An exciton in a spherical nanocrystal

An electron (1) and a hole (2) have the mass ratio m₂/m₁ = 9. In excitonic units, without image forces, H = −0.45∇₁² − 0.05∇₂² − 1/r₁₂, in the continuum ball r < 0.5, with ψ = 0 at its wall. Enclose E, the lowest L = 0 level.

Bounds are rounded outwards (lower ones, floors and orbital energies down, and upper ones and Ritz values up). Gaps and differences come from the printed numbers.

With T₁ and T₂ the kinetic terms, 0.2T₁ + 0.01T₂ − 1/r₁₂ is hydrogen-like with 1/μ = 0.181, so it's at least −μ/2 ≥ −2.77. The rest, with 0.8T₁ and 0.99T₂, has independent particles. Their orbitals, bounded by local energies and named as in hydrogen, put floors under the first levels. The last column is an estimate from above, from the largest basis below.
level | orbitals | their energies | floor | Ritz value
1 | 1s 1s | 14.21, 1.95 | 13.39 | 15.96
2 | 1s 2s | 14.21, 7.81 | 19.25 | 22.02
3 | 1s 3s | 14.21, 17.58 | 29.02 | 31.87
4 | 2p 2p | 29.07, 3.99 | 30.29 | 36.53
5 | 2p 3p | 29.07, 11.81 | 38.11 | 44.47
Given a floor ρ under level 2, Temple's inequality is E ≥ ⟨H⟩ − variance/(ρ − ⟨H⟩) for ⟨H⟩ < ρ. Lehmann's method optimizes it, and can use any later floor that exceeds the previous level's Ritz value, as at levels 2, 3 and 5.

Let x₁, x₂ and x₁₂ be the distances in units of the radius. Trial functions are (1 − x₁)(1 − x₂) times a polynomial Q in them.
Q = 1 has, in the unit ball, ⟨−½∇₁²⟩ = 5, ⟨−½∇₂²⟩ = 5 and ⟨1/x₁₂⟩ = 25/14. In H these count 3.6, 0.4 and −2 times. So ⟨H⟩ ≈ 18.0000 + 2.0000 − 3.5714, and E ≤ 16.43. With variance 72.587, Temple subtracts 72.587/2.8214: E ≥ −9.3, which is weaker than level 1's floor.
Q = 5 + x₁ − x₂ − 2x₁₂ has ⟨−½∇₁²⟩ = 93357/18457, ⟨−½∇₂²⟩ = 97383/18457 and ⟨1/x₁₂⟩ = 38194/18457. So ⟨H⟩ ≈ 18.2091 + 2.1105 − 4.1387, and E ≤ 16.19. With variance 36.94, Temple subtracts 36.94/3.069: E ≥ 4.1, which is weaker than level 1's floor.
Q = 16 + 17x₁ + 8x₂ − 10x₁₂ − 11x₁² − 5x₁x₂ − 15x₂² − 2x₁x₁₂ + 6x₂x₁₂ + 2x₁₂² has ⟨−½∇₁²⟩ ≈ 4.97129, ⟨−½∇₂²⟩ ≈ 5.13406 and ⟨1/x₁₂⟩ ≈ 1.99167. So ⟨H⟩ ≈ 17.897 + 2.054 − 3.983, and E ≤ 15.97. With variance 1.037, Temple subtracts 1.037/3.282: E ≥ 15.65.

All Q up to a given degree, with gaps relative to ⟨1/r₁₂⟩ ≈ 4.00:
degree | functions | level whose floor is used | Lehmann lower | Ritz upper | relative gap | seconds, given the integrals
0 | 1 | 2 | −10 | 16.43 | 6.6 | 0.006
1 | 4 | 3 | 6.7 | 16.16 | 2.4 | 0.01
2 | 10 | 2 | 15.81 | 15.9658 | 0.039 | 0.02
3 | 20 | 3 | 15.948 | 15.95982 | 0.0030 | 0.02
4 | 35 | 5 | 15.95891 | 15.959276 | 9.2e-5 | 0.02
5 | 56 | 5 | 15.959179 | 15.9592334 | 1.4e-5 | 0.02
7 | 120 | 5 | 15.9592249 | 15.9592303 | 1.4e-6 | 0.03
9 | 220 | 5 | 15.95922925 | 15.95923015 | 2.3e-7 | 0.07
The first of these printed bounds to beat the floor 13.39 is at degree 2.

At degree 5, keeping only some powers of x₁₂, with the best Ritz value standing for E:
powers | functions | Lehmann | Ritz | E − Lehmann | Ritz − E
0 only | 21 | 15.59 | 16.08 | 0.37 | 0.12
0, 2, 4 | 34 | 15.72 | 15.976 | 0.24 | 0.017
0, 1 | 36 | 15.929 | 15.9638 | 0.030 | 0.0046

The best function's kinetic energies are 17.90 and 2.065 (uncertified). First-order theory gives π²/0.5 − 1.78607/0.5 ≈ 16.167, which misses a correlation energy of 0.21. As the radius varies:
radius | lower | upper
0.3 | 48.6752 | 48.6753
0.4 | 26.1722 | 26.1723
0.5 | 15.9592 | 15.9593
0.6 | 10.5204 | 10.5205